Delsarte–Yudin and Cohn–Woo three-point bounds for 21 particles on the sphere S¹⁰ with the Yukawa repulsion exp(−3r)/r

N = 21 classical particles lie on the unit sphere in ℝ¹¹, and r is the chord between two. The energy E sums exp(−3r)/r over all 210 pairs, and E₀ is its minimum.

Bounds are rounded outwards (lower ones down, upper ones up). The percentages that pairs and triples leave or close come from the printed bounds.

Write exp(−3r)/r as f(t), with t = x·y = 1 − r²/2. The zonal polynomials of S¹⁰ are P₁ = t, P₂ = (11t² − 1)/10, P₃ = (13t³ − 3t)/10, P₄ = (65t⁴ − 26t² + 1)/40, … By the addition theorem, each structure factor S_k = 1 + (2/21) Σ_pairs P_k(t) is a sum of squares. For h = Σ c_k P_k,
E = 220.5 c₀ − 10.5 h(1) + Σ_pairs (f − h) + 10.5 Σ_(k≥1) c_k S_k,
so E₀ ≥ 220.5 c₀ − 10.5 h(1) if h ≤ f and c₁, c₂, … ≥ 0.

Where should h touch f? The uniform moments are ⟨t^j⟩ = 0, 1/11, 0, … If S₁ to S_m vanished, a particle's 20 partners would have Σ t^j = 21⟨t^j⟩ − 1 = −1, 10/11, −1, … up to j = m. Rule m, the Gauss or Radau quadrature for these sums, puts w partners at each root t of a polynomial. As f's derivatives are nonnegative, its Hermite interpolant there is an h ≤ f. Each has c_k ≥ 0, and proves E₀ ≥ 10.5 Σ w f. The last column is the rule's own 1 + Σ w P_(m+1)(t), which no real configuration can make negative. All entries are calculated from the unrounded t and w.
m | polynomial | t (w) | f(t) | lower bound | S_(m+1)
1 | 20t + 1 | −1/20 (20) | 0.008930 | 1.875 | −0.95
2 | (t + 1)(209t + 1) | −1 (0.91), −0.005 (19.09) | 0.001239, 0.01003 | 2.02330 | 0.12
At m = 3, 99t² + 110t + 1 has a root outside (−1, 1). Rule 2 has S₄ = 2.4, S₅ = 0.080, S₆ = 1.7, S₇ = 0.097, S₈ = 2.0, and nothing negative up to k = 14, so by duality those degrees add nothing.

For an explicit h of degree 2, round the nodes to −1, 0, 0 (doubled where h is tangent). Calculated unrounded and shown to 7 decimals, f's divided differences are
order 0: 0.0012394, 0.0101608, 0.0101608
order 1: 0.0089215, 0.0266348
order 2: 0.0177134
h = 0.0012394 + 0.0089215(t + 1) + 0.0177134(t + 1)t
= 0.0101608 + 0.0266348t + 0.0177134t²
= 0.0117711 + 0.0266348 P₁ + 0.016103 P₂.
Here f − h = (t + 1)t² f⁽³⁾(ξ)/6 ≥ 0, h(1) = 0.054509 and E₀ ≥ 2.0231.

Could real particles follow rule 2? Call its shells A, B. The polynomials ℓ_a = Σ ℓ_ak P_k that are 1 on shell a and 0 on the others are −0.0048 − 1.0048 P₁, 1.0048 + 1.0048 P₁. Sums of their products would be uniform averages, so a pair in shell c, at t, would carry 21 Σ ℓ_ak ℓ_bk P_k(t)/n_k − ℓ_a(1)δ_bc − ℓ_b(1)δ_ac triangles with the other sides a and b, where n_k = 1, 11 counts harmonics. The table uses the unrounded t and ℓ.
ab on c | Gram determinant | count
AA on A | −4 | 0.092
AB on A | −1.01 | −0.184
BB on A | −9×10⁻⁵ | 19.275
AA on B | −1.01 | −0.009
AB on B | −9×10⁻⁵ | 0.917
BB on B | 1 | 17.174
The count is negative for AB on A and AA on B. The count is positive, although a negative determinant forbids the triangle, for AA on A, BB on A and AB on B.

For three distinct particles x, y, z let u = x·y, v = x·z, p = y·z − uv and q = (1 − u²)(1 − v²). The zonal polynomials of the azimuths about x become Q₀ = 1, Q₁ = p, Q₂ = (10p² − q)/9, Q₃ = (4p³ − pq)/3, Q₄ = (56p⁴ − 24p²q + q²)/33, Q₅ = (224p⁵ − 140p³q + 15pq²)/99, … Averaged over triples, M_k[i, j] = 19⟨u^i v^j Q_k⟩ + ⟨u^(i+j) (1 − u²)^k⟩ is positive semidefinite, by the same addition theorem, and the Gram determinant requires q ≥ p². A semidefinite program adds this up to total degree D, and interval arithmetic verifies its bound.
D | moments | nearest shells t (w) with w > 0.06, uncertified | lower bound | seconds
4 | 10 | −1 (0.9), −0.18 (0.2), −0.003 (18.9) | 2.02498 | 0.1
6 | 22 | −0.99 (0.9), −0.05 (1.2), −0.0005 (17.8) | 2.02697 | 0.2
8 | 40 | −1 (0.5), −0.98 (0.5), −0.46 (0.1), −0.003 (19) | 2.02904 | 0.3
10 | 66 | −1 (0.8), −0.94 (0.1), −0.23 (0.2), −0.1 (0.5), 0.0007 (18.4) | 2.02955 | 2.0
12 | 101 | −1 (0.8), −0.94 (0.1), −0.18 (0.5), 0 (18.6) | 2.02956 | 2.4
14 | 146 | −1 (0.8), −0.94 (0.1), −0.19 (0.4), −0.11 (0.1), 0.0001 (18.6) | no gain | 5.6

The best of 1000 numerical descents has, numerically, 2 kinds of site (20 + 1). Its pairs lie at t = −0.996 (×10), −0.047 (×20), 0.002 (×180), where f = 0.001249, 0.008996, 0.01022 (at the unrounded t). Its verified energy gives 2.02956 ≤ E₀ ≤ 2.03204. Random positions average 3.445, so the correlation energy (the amount that the upper bound saves) is 1.413. Pairs alone leave 0.62% of the correlation energy. Triples close 19.2% of that at D = 4, 42.0% at D = 6, 65.7% at D = 8, 71.5% at D = 10, 71.6% at D = 12 and 71.6% at D = 14, leaving 0.18%.

At D = 8 the gain over pairs (uncertified) falls to 14% without M₁ and 18% without M₂. It stays above 95% without any one of q ≥ p², M₀, M₃ and M₄. At D = 14, S₁ to S₄ are 0.0012, 0.015, 0.13, 2.4 in the relaxed optimum and 0.00016, 0.043, 0.078, 2.4 in the trial. On the trial, the certificate's slack comes from M₂ (90%), M₀ (6%) and smaller terms (4%). No pair's slack can exceed the gap, so interval bounds on it show that a ground state has every r in [0.5, 0.61] or [0.9, 2].